The best order of 7 unequal ions in a quartic well

7 classical particles move on the x axis: 5 of kind A (charge q = 2, trap energy 0.5x⁴), 1 of kind B (charge q = 3, trap energy 0.75x⁴) and 1 of kind C (charge q = 9, trap energy 2.25x⁴). A pair at distance r adds qq′/r. Find the order in the ground state, and enclose its energy E₀.

Bounds, including the cost of other orders, are rounded outwards (lower ones down, upper ones up), and the closest rival's energy down and its slack up. Percentages come from the printed bounds.

In a fixed order each pair energy is convex in x′ − x, so it lies above its tangent at trial positions, a constant force qq′/r². The particles then decouple. With G the net force on one from the others, minimizing qx⁴/4 − Gx gives E ≥ E_trial − Σ [qx⁴/4 − Gx + ¾(G⁴/q)^(1/3)] for that whole order. Take ABAAACA at −2.209, −1.58, −0.976, −0.432, 0.147, 1.179, 2.178. For each later particle, a row gives the distance, the pair energy and the force on that particle.
A₁ | 0.629, 9.539, 15.1653 | 1.233, 3.244, 2.6311 | 1.777, 2.251, 1.2667 | 2.356, 1.698, 0.7206 | 3.388, 5.313, 1.5681 | 4.387, 0.912, 0.2078
B₂ | 0.604, 9.934, 16.4466 | 1.148, 5.226, 4.5527 | 1.727, 3.474, 2.0117 | 2.759, 9.786, 3.547 | 3.758, 1.597, 0.4249
A₃ | 0.544, 7.353, 13.5164 | 1.123, 3.562, 3.1718 | 2.155, 8.353, 3.8759 | 3.154, 1.268, 0.4021
A₄ | 0.579, 6.908, 11.9317 | 1.611, 11.173, 6.9356 | 2.61, 1.533, 0.5872
A₅ | 1.032, 17.442, 16.901 | 2.031, 1.969, 0.9697
C₆ | 0.999, 18.018, 18.0361
particle | G | qx³ | slack
A₁ | −21.5596 | −21.5584 | 2.34×10⁻⁸
B₂ | −11.8176 | −11.8329 | 5.24×10⁻⁶
A₃ | −1.8885 | −1.8594 | 7.37×10⁻⁵
A₄ | −0.1187 | −0.1612 | 0.000862
A₅ | −0.0349 | 0.0064 | 0.0122
C₆ | 14.7915 | 14.7497 | 2.32×10⁻⁵
A₇ | 20.6278 | 20.6635 | 2.24×10⁻⁵
The rows' pair energies sum to 22.957 + 30.017 + 20.536 + 19.614 + 19.411 + 18.018, and the trap adds 32.650. The minimum for ABAAACA is therefore in [163.189, 163.203].

trial for ABAAACA | lower | upper | gap/E₀
equal spacing 0.7 from −2.3, matched to the equilibrium | 91 | 172 | 50%
equilibrium rounded to 0.1 | 149 | 164 | 9.2%
equilibrium rounded to 0.01 | 163.05 | 163.21 | 0.098%
equilibrium rounded to 0.001 | 163.189 | 163.203 | 0.0086%

The closest rival, AABAACA, taken at −2.22, −1.677, −1.077, −0.446, 0.139, 1.176, 2.176, has the unbalanced forces −0.034, −0.001, −0.006, 0.046, −0.03, 0.034, −0.017, so it can't go below its energy less its slack, 163.2708 − 0.0089 = 163.2619. Certifying all 21 orders (up to reflection) at their equilibria, in interval arithmetic, took 0.02 s. The table has the lowest 14 and the highest two.
rank | order | spacings | E, at least
1 | ABAAACA | 0.63, 0.60, 0.54, 0.58, 1.03, 1.00 | 163.20275
2 | AABAACA | 0.54, 0.60, 0.63, 0.58, 1.04, 1.00 | 163.2708
3 | ABAAAAC | 0.62, 0.59, 0.52, 0.54, 0.56, 0.99 | 163.389
4 | AABAAAC | 0.54, 0.59, 0.61, 0.55, 0.57, 0.99 | 163.417
5 | AAABACA | 0.54, 0.52, 0.62, 0.68, 1.05, 1.00 | 163.522
6 | ACAAAAB | 1.00, 1.03, 0.58, 0.54, 0.52, 0.61 | 163.609
7 | AAABAAC | 0.53, 0.51, 0.60, 0.64, 0.57, 0.99 | 163.610
8 | AAAABAC | 0.53, 0.50, 0.52, 0.63, 0.66, 1.00 | 163.808
9 | BAAAAAC | 0.60, 0.51, 0.52, 0.54, 0.56, 0.98 | 163.830
10 | AAAABCA | 0.54, 0.51, 0.53, 0.66, 1.16, 1.00 | 163.876
11 | AAAAABC | 0.53, 0.50, 0.51, 0.54, 0.65, 1.10 | 164.030
12 | AAAAACB | 0.54, 0.51, 0.53, 0.57, 1.04, 1.08 | 164.63
13 | AACAABA | 0.56, 0.96, 1.06, 0.58, 0.62, 0.64 | 164.90
14 | AABACAA | 0.55, 0.61, 0.67, 1.07, 0.97, 0.56 | 165.03
20 | AAACBAA | 0.55, 0.54, 1.01, 1.15, 0.62, 0.55 | 166.61
21 | AAACAAB | 0.55, 0.54, 1.00, 1.03, 0.55, 0.62 | 166.63
The first equilibrium's energy is at most 163.20276. So 163.20275 ≤ E₀ ≤ 163.20276, and the ground state is ABAAACA. Any inequivalent order costs at least 0.068 more, about 0.042% of E₀.